Relaxation rate of a birth–death process with pairwise autocatalysis

A count n = 0, 1, 2, … rises by one at rate b(n) = 2 + 0.25n(n − 1) (inflow + pairwise autocatalysis) and falls by one at rate d(n) = 0.5n(n + 1) + 3 min(n, 1) (recombination with an excess partner + service). Bound the generator's gap Δ, with no cut-off on n.

Bounds are rounded outwards (lower ones down, upper ones up), and the constant B in Hardy's inequality is rounded up. Percentages come from the printed bounds.

For any observable f, the differences f(n+1) − f(n) decay under a tridiagonal matrix whose row n is −d(n), a(n) = b(n) + d(n+1), −b(n+1). Constants drop out, so its lowest level is Δ. A positive trial vector with successive ratios v(n) gives Chen's Barta-type bound Δ ≥ inf κ(n), κ = a(n) − d(n)/v(n−1) − b(n+1)v(n).
With v = 1, κ = 0.5n + 1 for n ≥ 1, and runs 4, 1.5, 2, 2.5, 3, 3.5, …. Its least value is at n = 1, so Δ ≥ 3/2.
With v = 5/4, κ = (3n² + 43n + 88)/80 for n ≥ 1, and runs 3.5, 1.675, 2.325, 3.05, 3.85, 4.725, …. Its least value is at n = 1, so Δ ≥ 67/40.

From π(n+1)/π(n) = b(n)/d(n+1), the equilibrium π runs 0.578, 0.289, 0.096, 0.027, 0.0072, 0.0020, …, with median 0. Hardy's inequality gives Δ ≥ 1/(4B), where B is the largest product of a tail's probability and the resistance Σ1/(πb) between it and the median. From the unrounded π, the largest is 0.422 × 0.865 for n ≥ 1. So Δ ≥ 1/(4 × 0.366) ≥ 0.683.

To force κ ≥ x, take p(n) = b(n+1)v(n) from the pivots p(n) = a(n) − x − b(n)d(n)/p(n−1):
n | b | d | a | p at x = 2.72, rounded down | at 2.73, up
0 | 2 | 0 | 6 | 3.28 | 3.27
1 | 2 | 4 | 8 | 2.84 | 2.824
2 | 2.5 | 6 | 11.5 | 3.498 | 3.459
3 | 3.5 | 9 | 16.5 | 4.774 | 4.664
4 | 5 | 13 | 23 | 6.664 | 6.334
5 | 7 | 18 | 31 | 9.372 | 8.378
6 | 9.5 | 24 | 40.5 | 13.45 | 10.56
7 | 12.5 | 31 | 51.5 | – | 12.08
8 | 16 | 39 | 64 | – | 9.615
9 | 20 | 48 | 78 | – | −24.57
As p(6) ≥ b(7), continue with v = 1. Then κ(7 + j) − 2.72 ≥ 0.5j + 1.78 ≥ 0, so Δ ≥ 2.72. The pivot −24.57 shows that a finite block has a level at or below 2.73, so Δ ≤ 2.73.

The same two tests, with x optimized:
pivots kept | tail v | Δ ≥ | Δ ≤ | width over the best upper bound | seconds
2 | 13/10 | 2.33 | 4.01 | 62% | 0.02
4 | 1 | 2.700 | 2.96 | 9.5% | 0.02
6 | 1 | 2.7192 | 2.771 | 1.9% | 0.02
9 | 1 | 2.72699 | 2.7309 | 0.14% | 0.02
11 | 1 | 2.72752 | 2.72821 | 0.025% | 0.03
13 | 1 | 2.72761 | 2.72774 | 0.0048% | 0.02
15 | 1 | 2.72762 | 2.72766 | 0.0015% | 0.03

So 2.72762 ≤ Δ ≤ 2.72766, a width of 0.0015% of the upper bound. Hardy reaches 25% of that bound, and v = 5/4 reaches 61%. The test function n has ⟨b⟩/Var n ≈ 2.13/0.749, about 1.04 times that bound (uncertified).